From density inequalities to an energy bound: Pm⁵³⁺

Pm⁵³⁺ (oxygen-like promethium) has 8 electrons and a fixed nucleus, with H = Σᵢ(−½∇ᵢ² − 61/rᵢ) + W (continuum, nonrelativistic, atomic units), where W sums 1/rᵢⱼ over 28 pairs. A state with density ρ has kinetic energy T ≥ K∫ρ^(5/3) with K = 2.235 (Lieb–Thirring, with Frank, Hundertmark, Jex and Nam's constant), and ⟨W⟩ ≥ D(ρ) − C∫ρ^(4/3) with C = 1.68 (Lieb–Oxford), where D is the Hartree energy. Use them to bound Pm⁵³⁺'s lowest energy E.

Bounds are rounded outwards (lower ones down, upper ones up). Gaps and percentages come from the printed numbers.

The Hartree–Fock determinant 1s² 2s² 2p⁴ ³P gives E ≤ −6174. It has T = 6174 against K∫ρ^(5/3) = 4320, and a repulsion 84 below its Hartree energy against the allowance C∫ρ^(4/3) = 171 (ρ spherically averaged). So Lieb–Thirring gives away 1854, or 30% of T, and Lieb–Oxford 87.

Without W, Lieb–Thirring gives E ≥ −1.471 × 61² × 8^(1/3) ≥ −10948, where the exact shells give −61²(2/2 + 6/8) ≥ −6512. To keep W, use D(ρ) ≥ ∫Vρ − D(σ), which drops D(ρ − σ) ≥ 0. Here σ is a sum of Gaussians of charges q and radii a, with the potential V = Σq erf(r/a)/r. Then E ≥ 8μ − D(σ) + ∫min[Kρ^(5/3) − Cρ^(4/3) − (61/r − V + μ)ρ], minimized over ρ at each point. With (q, a) = (0.07, 0.0015), (0.45, 0.0071), (1.77, 0.022), (5.72, 0.058) and μ = −380, E ≥ −10597. That is still 4085 below the bare shells.

Instead, apply Lieb–Thirring only to a share ε of T, just to tame the concave term, and keep the rest exact. As f(ρ) = εKρ^(5/3) − Cρ^(4/3) ≥ −C²ρ/(4εK), that costs about εT + 8C²/(4εK) = 6174ε + 2.53/ε, which suggests ε ≈ 0.020. The full bound is best at ε = 0.02, which leaves 8 electrons in h = −0.49∇² − 61/r + V − C²/(0.08K), a shift of about 15.8. Then (q, a) = (1.37, 0.015), (2.89, 0.058), (3.75, 0.092) gives D(σ) ≤ 417.6 (the unrounded sum of self-energies near 49.9, 57.4, 61.0 and cross terms near 74.6, 62.2, 112) and, per electron, the lower bounds 1s² −1755.9, 2s² −408.4, 2p⁴ −398.9, so E ≥ −5924.2 − 417.6 ≥ −6342.

A better line under f is a tangent to its convex envelope g, taken at the local value of σ: f(ρ) ≥ g(σ) + g′(σ)(ρ − σ). For ε = 0.025, g = f above ρ = (C/(2εK))³ = 3398, where the determinant has about 1.9 electrons. Now h = −0.4875∇² − 61/r + V + g′(σ), with (q, a) = (0.24, 0.0083), (1.43, 0.019), (6.28, 0.077). The tables give its terms at a few radii (adding V's parts as rounded), and then its filled levels beside the unscreened ones.

r | σ | V | g′(σ)
0.01 | 48500 | 22 + 78 + 92 = 192 | 42.2
0.02 | 14900 | 12 + 62 + 90 = 164 | 1.27
0.05 | 1660 | 5 + 29 + 81 = 115 | −12.6
0.1 | 457 | 2.4 + 14.3 + 58.6 = 75.3 | −12.6
0.2 | 2.9 | 1.2 + 7.1 + 31.4 = 39.7 | −12.6

subshell | electrons | −61²/(1.95n²) | determinant's orbital energy | level ≥
1s | 2 | −1908 | −1745 | −1740.6
2s | 2 | −477 | −398 | −405.3
2p | 4 | −477 | −390 | −397.5

With D(σ) ≤ 418.5 (the unrounded sum of self-energies near 2.77, 42.9, 204 and cross terms near 18.7, 22.0, 128) and ∫[σg′(σ) − g(σ)] ≤ 26.9, E ≥ −5881.8 − 418.5 − 26.9 ≥ −6328. Other shares, with σ refitted, give:

ε | constant shift: E ≥ | tangent: E ≥ | gain
0.006 | −6549 | −6549 | none
0.01 | −6406 | −6405 | 1
0.05 | −6462 | −6360 | 102
0.1 | −6793 | −6459 | 334

Evaluating each step in the determinant splits the gap (uncertified):

step | constant, ε = 0.02 | tangent, ε = 0.025
Lieb–Oxford | 87.0 | 87.0
Lieb–Thirring on εT | 37.1 | 46.4
replacing f by a line | 41.9 | 17.9
D(ρ − σ) | 0.1 | 0.1
the rest (orbital relaxation, mesh and rounding) | 1.9 | 2.6

The pointwise, constant and tangent bounds miss the determinant by 72%, 2.7% and 2.5% of its energy. In the last, Lieb–Oxford causes 56% of the gap. The bound −6328 closes 54% of the bare shells' gap. Onsager's smearing, which needs no share of T, gives the best bound, E ≥ −6241. The pointwise, constant and tangent bounds took 0.5, 0.5 and 3 seconds, but the constant one started from the σ of Onsager's bound, which took 2.